Density-matrix bounds for isocyanogen (CNCN) as N1–C1–N2 bends, (8e, 8o)

The model geometry is linear, with these bond lengths in Å: C1–N1 1.16; C1–N2 1.31; C2–N2 1.19. From there the angle N1–C1–N2 is set to θ = 90°, 105°, 120°, 135°, 150°, 165° and 180°, the two arms turning rigidly. At each point H is the Coulomb Hamiltonian of 8 electrons in the 8 natural orbitals of a ¹A′ CASSCF/cc-pVDZ solution, with 9 inner orbitals (8 a′, 1 a″) kept full. This finite model is defined by its integrals in double precision, and its lower bounds say nothing about the continuum.

Orbitals at 165° (Cs labels; main atomic weights):
1 (a′): σ(C1–N2); N2 2p 41%, C1 2p 21%, C1 2s 20%
2 (a′): σ(C1–N1); N1 2p 57%, C1 2p 21%
3 (a″): π(C1–N1); N1 2p 53%, C1 2p 44%
4 (a′): in-plane π(C1–N1); N1 2p 51%, C1 2p 44%
5 (a′): in-plane π*(C1–N1); N1 2p 46%, C1 2p 45%
6 (a″): π*(C1–N1); C1 2p 48%, N1 2p 46%
7 (a′): σ*(C1–N1, C1–N2); C1 2s 51%, N1 2p 20%
8 (a′): σ*(C1–N1, C1–N2); C1 2p 47%, N2 2s 17%, N2 2p 14%

E(θ) is H's lowest singlet eigenvalue, in millihartree (mEh) from −184.567 hartree. The correlation energy will mean its depth below the restricted Hartree–Fock solution of H that is reached from Φ, the closed-shell determinant of these orbitals with most weight in that state. How do the lower bounds hold up along this path, and do MP2 or coupled cluster fall below them?

Energy bounds are rounded outwards (lower ones down, upper ones up), and MP2, CCSD and CCSD(T) energies towards E. The bounds' gaps, and the percentages that follow, come from the printed numbers.

⟨H⟩ is linear in the one- and two-electron density matrices (the moments), so its minimum under conditions that every state obeys is a lower bound, here certified in interval arithmetic. The minimizing moments are called the optimum. With annihilators a, occupations n = a†a and their total N, ⟨B†B⟩ ≥ 0 for any linear combination B of monomials aa (D), a†a† (Q) or a†a (G). For aaa (T1) or a†aa (T2), the three-electron terms cancel in ⟨B†B + BB†⟩ ≥ 0. The moments are spin-invariant, and obey the sum rules ⟨X(N − 8)⟩ = ⟨XS_z⟩ = 0 for X = 1 or a†a.

Full CI gives the trial state Ψ (¹A′), which is numerically exact, so the gaps below are the lower bounds' own slack.
θ | natural occupations | weight of Φ | correlation energy | E ≤
90° | 1.99 1.98 1.94 1.91 0.09 0.06 0.02 0.01 | 0.91 | 136 | 9.331
105° | 1.99 1.98 1.93 1.88 0.12 0.07 0.02 0.01 | 0.90 | 151 | −46.277
120° | 1.99 1.98 1.93 1.89 0.11 0.07 0.02 0.01 | 0.90 | 153 | −87.943
135° | 1.99 1.98 1.94 1.91 0.09 0.06 0.02 0.01 | 0.91 | 149 | −115.880
150° | 1.99 1.98 1.94 1.93 0.08 0.06 0.02 0.01 | 0.92 | 146 | −133.514
165° | 1.99 1.98 1.94 1.94 0.06 0.06 0.02 0.01 | 0.92 | 143 | −143.228
180° | 1.99 1.98 1.94 1.94 0.06 0.06 0.02 0.01 | 0.93 | 142 | −146.326

Lower bounds, with each gap as a share of the correlation energy:
θ | DQ | DQG | DQG+T1 | DQG+T1+T2
90° | −713 (531%) | −9.80 (14%) | 2.25 (5.2%) | 8.407 (0.68%)
105° | −751 (467%) | −64.23 (12%) | −52.99 (4.4%) | −47.294 (0.67%)
120° | −768 (444%) | −104.47 (11%) | −94.24 (4.1%) | −88.961 (0.67%)
135° | −781 (446%) | −130.77 (10%) | −121.75 (3.9%) | −116.866 (0.66%)
150° | −792 (451%) | −146.89 (9.2%) | −138.98 (3.7%) | −134.450 (0.64%)
165° | −801 (460%) | −155.55 (8.6%) | −148.41 (3.6%) | −144.118 (0.62%)
180° | −805 (464%) | −158.26 (8.4%) | −151.41 (3.6%) | −147.198 (0.61%)
mean seconds | 0.2 | 0.4 | 0.9 | 7.1

Next is the DQG optimum, uncertified. An eigenvalue is the least value of a condition's mean square over B with coefficients of norm 1 (– if above −10⁻⁵).
θ | DQG gap | largest difference from Ψ's occupations | T1 eigenvalue | T2 eigenvalue | gap closed by T1
90° | 19.131 | 0.015 | −0.011 | −0.014 | 63%
105° | 17.953 | 0.019 | −0.011 | −0.015 | 63%
120° | 16.527 | 0.018 | −0.0089 | −0.012 | 62%
135° | 14.89 | 0.015 | −0.0074 | −0.0099 | 61%
150° | 13.376 | 0.012 | −0.0063 | −0.0082 | 59%
165° | 12.322 | 0.0088 | −0.0055 | −0.0072 | 58%
180° | 11.934 | 0.0074 | −0.0051 | −0.0068 | 57%

At 90°, where the DQG gap is largest in mEh, Ψ has the leading weights |22220000⟩ 0.912, |22202000⟩ 0.024, |22111100⟩ 0.021 (digits are occupations of that point's natural orbitals, in order). The DQG optimum violates T2, for example on orbitals 3 [π(C1–N1)], 4 [in-plane π(C1–N1)] and 6 [π*(C1–N1)]. Take B₁ = a†₆↓a₆↑a₃↑ and B₂ = a†₄↓a₄↑a₃↑ (braces are anticommutators).
rounded mean of | Ψ | DQG
{B₁†, B₁} = n₃↑n₆↑(1−n₆↓) + (1−n₃↑)(1−n₆↑)n₆↓ = n₆↓ + n₃↑n₆↑ − n₃↑n₆↓ − n₆↑n₆↓ | 0.0048 | 0.0035
{B₂†, B₂} = n₃↑n₄↑(1−n₄↓) + (1−n₃↑)(1−n₄↑)n₄↓ | 0.0069 | 0.0026
{B₁†, B₂} = [n₃↑ + (1−n₃↑)]a†₄↓a†₆↑a₆↓a₄↑ = a†₄↓a†₆↑a₆↓a₄↑ | 0.0033 | 0.0061
In the last column the cross term's size exceeds the Cauchy–Schwarz limit √(0.0035×0.0026) = 0.0030. For B = B₁ − B₂, ⟨B†B + BB†⟩ = 0.0035 + 0.0026 − 2×0.0061 = −0.0061, against 0.0051 in Ψ. Alone, this 2×2 block gives E ≥ −9.70, closing 0.5% of the gap.

That optimum also violates T1, for example on orbitals 3 [π(C1–N1)], 4 [in-plane π(C1–N1)] and 6 [π*(C1–N1)]. Take B₁ = a₆↓a₄↑a₃↑ and B₂ = a₆↑a₄↓a₃↑.
rounded mean of | Ψ | DQG
{B₁†, B₁} = n₃↑n₄↑n₆↓ + (1−n₃↑)(1−n₄↑)(1−n₆↓) = 1 − n₃↑ − n₄↑ − n₆↓ + n₃↑n₄↑ + n₃↑n₆↓ + n₄↑n₆↓ | 0.0073 | 0.0034
{B₂†, B₂} = n₃↑n₄↓n₆↑ + (1−n₃↑)(1−n₄↓)(1−n₆↑) | 0.0047 | 0.0031
{B₁†, B₂} = [n₃↑ + (1−n₃↑)]a†₄↑a†₆↓a₆↑a₄↓ = a†₄↑a†₆↓a₆↑a₄↓ | 0.0033 | 0.0061
In the last column the cross term's size exceeds the Cauchy–Schwarz limit √(0.0034×0.0031) = 0.0032. For B = B₁ − B₂, ⟨B†B + BB†⟩ = 0.0034 + 0.0031 − 2×0.0061 = −0.0057, against 0.0054 in Ψ. Alone, this 2×2 block gives E ≥ −9.74, closing 0.3% of the gap.

At 165°, Ψ has the leading weights |22220000⟩ 0.924, |22111100⟩ 0.018, |22202000⟩ 0.016. The DQG optimum violates T1, for example on orbitals 3 [π(C1–N1)], 6 [π*(C1–N1)] and 7 [σ*(C1–N1, C1–N2)]. Take B₁ = a₇↓a₇↑a₆↑ and B₂ = a₆↑a₃↓a₃↑.
rounded mean of | Ψ | DQG
{B₁†, B₁} = n₆↑n₇↑n₇↓ + (1−n₆↑)(1−n₇↑)(1−n₇↓) = 1 − n₆↑ − n₇↑ − n₇↓ + n₆↑n₇↑ + n₆↑n₇↓ + n₇↑n₇↓ | 0.9543 | 0.9557
{B₂†, B₂} = n₃↑n₃↓n₆↑ + (1−n₃↑)(1−n₃↓)(1−n₆↑) | 0.0011 | −0.0001
{B₁†, B₂} = [n₆↑ + (1−n₆↑)]a†₇↑a†₇↓a₃↓a₃↑ = a†₇↑a†₇↓a₃↓a₃↑ | −0.0181 | −0.0309
The last column's −0.0001 for B₂ is already impossible, and the cross term makes it worse. For B = B₁ + 19B₂, ⟨B†B + BB†⟩ = 0.9557 − 361×0.0001 − 38×0.0309 = −0.2546, against 0.6636 in Ψ. Alone, this 2×2 block gives E ≥ −155.53, closing 0.2% of the gap.

That optimum also violates T2, for example on orbitals 1 [σ(C1–N2)], 3 [π(C1–N1)] and 7, 8 [σ*(C1–N1, C1–N2)]. Take B₁ = a†₃↓a₇↑a₁↑ and B₂ = a†₃↓a₈↑a₁↑.
rounded mean of | Ψ | DQG
{B₁†, B₁} = n₁↑(1−n₃↓)n₇↑ + (1−n₁↑)n₃↓(1−n₇↑) = n₃↓ − n₁↑n₃↓ + n₁↑n₇↑ − n₃↓n₇↑ | 0.0066 | 0.0064
{B₂†, B₂} = n₁↑(1−n₃↓)n₈↑ + (1−n₁↑)n₃↓(1−n₈↑) | 0.0027 | 0.0002
{B₁†, B₂} = [n₁↑(1−n₃↓) − (1−n₁↑)n₃↓]a†₇↑a₈↑ = (n₁↑ − n₃↓)a†₇↑a₈↑ | 0.0030 | 0.0028
In the last column the cross term's size exceeds the Cauchy–Schwarz limit √(0.0064×0.0002) = 0.0011. For B = B₁ − 2B₂, ⟨B†B + BB†⟩ = 0.0064 + 4×0.0002 − 4×0.0028 = −0.0040, against 0.0054 in Ψ. Alone, this 2×2 block gives E ≥ −155.53, closing 0.2% of the gap.

At 180°, Ψ has the leading weights |22220000⟩ 0.926, |22111100⟩ 0.018, |22022000⟩ 0.015. The DQG optimum violates T1, for example on orbitals 3 [π(C1–N1)], 5 [π*(C1–N1)] and 7 [σ*(C1–N1, C1–N2)]. Take B₁ = a₇↓a₇↑a₅↑ and B₂ = a₅↑a₃↓a₃↑.
rounded mean of | Ψ | DQG
{B₁†, B₁} = n₅↑n₇↑n₇↓ + (1−n₅↑)(1−n₇↑)(1−n₇↓) = 1 − n₅↑ − n₇↑ − n₇↓ + n₅↑n₇↑ + n₅↑n₇↓ + n₇↑n₇↓ | 0.9535 | 0.9532
{B₂†, B₂} = n₃↑n₃↓n₅↑ + (1−n₃↑)(1−n₃↓)(1−n₅↑) | 0.0011 | −0.0003
{B₁†, B₂} = [n₅↑ + (1−n₅↑)]a†₇↑a†₇↓a₃↓a₃↑ = a†₇↑a†₇↓a₃↓a₃↑ | −0.0191 | −0.0312
The last column's −0.0003 for B₂ is already impossible, and the cross term makes it worse. For B = B₁ + 18B₂, ⟨B†B + BB†⟩ = 0.9532 − 324×0.0003 − 36×0.0312 = −0.2672, against 0.6223 in Ψ. Alone, this 2×2 block gives E ≥ −158.24, closing 0.2% of the gap.

MP2, CCSD (iterated from the CISD amplitudes) and CCSD(T) are floating-point values for the same H, on the restricted Hartree–Fock solution that Φ relaxes to.
θ | HOMO–LUMO gap (hartree) | MP2 | CCSD | CCSD(T)
90° | 0.66 | 31.8 | 13.1 | 10.34
105° | 0.63 | −26.6 | −42.6 | −44.91
120° | 0.65 | −74.1 | −85.2 | −86.28
135° | 0.69 | −105.4 | −113.7 | −114.20
150° | 0.75 | −124.5 | −131.60 | −131.92
165° | 0.81 | −134.9 | −141.49 | −141.72
180° | 0.83 | −138.1 | −144.64 | −144.85
All the values shown lie above the upper bounds, and so above E.

One point's lower bound and another's upper bound enclose E(90°) − E(180°), which the trial energies put at 155.657.
conditions | at least | at most | width over that
DQG | −9.80 − (−146.326) = 136.526 | 9.331 − (−158.26) = 167.591 | 20%
DQG+T1 | 2.25 − (−146.326) = 148.576 | 9.331 − (−151.41) = 160.741 | 7.8%
DQG+T1+T2 | 8.407 − (−146.326) = 154.733 | 9.331 − (−147.198) = 156.529 | 1.2%
DQG+T1+T2 proves that 180° is the lowest of these points in this orbital space, whereas DQG+T1 cannot rule out 165°.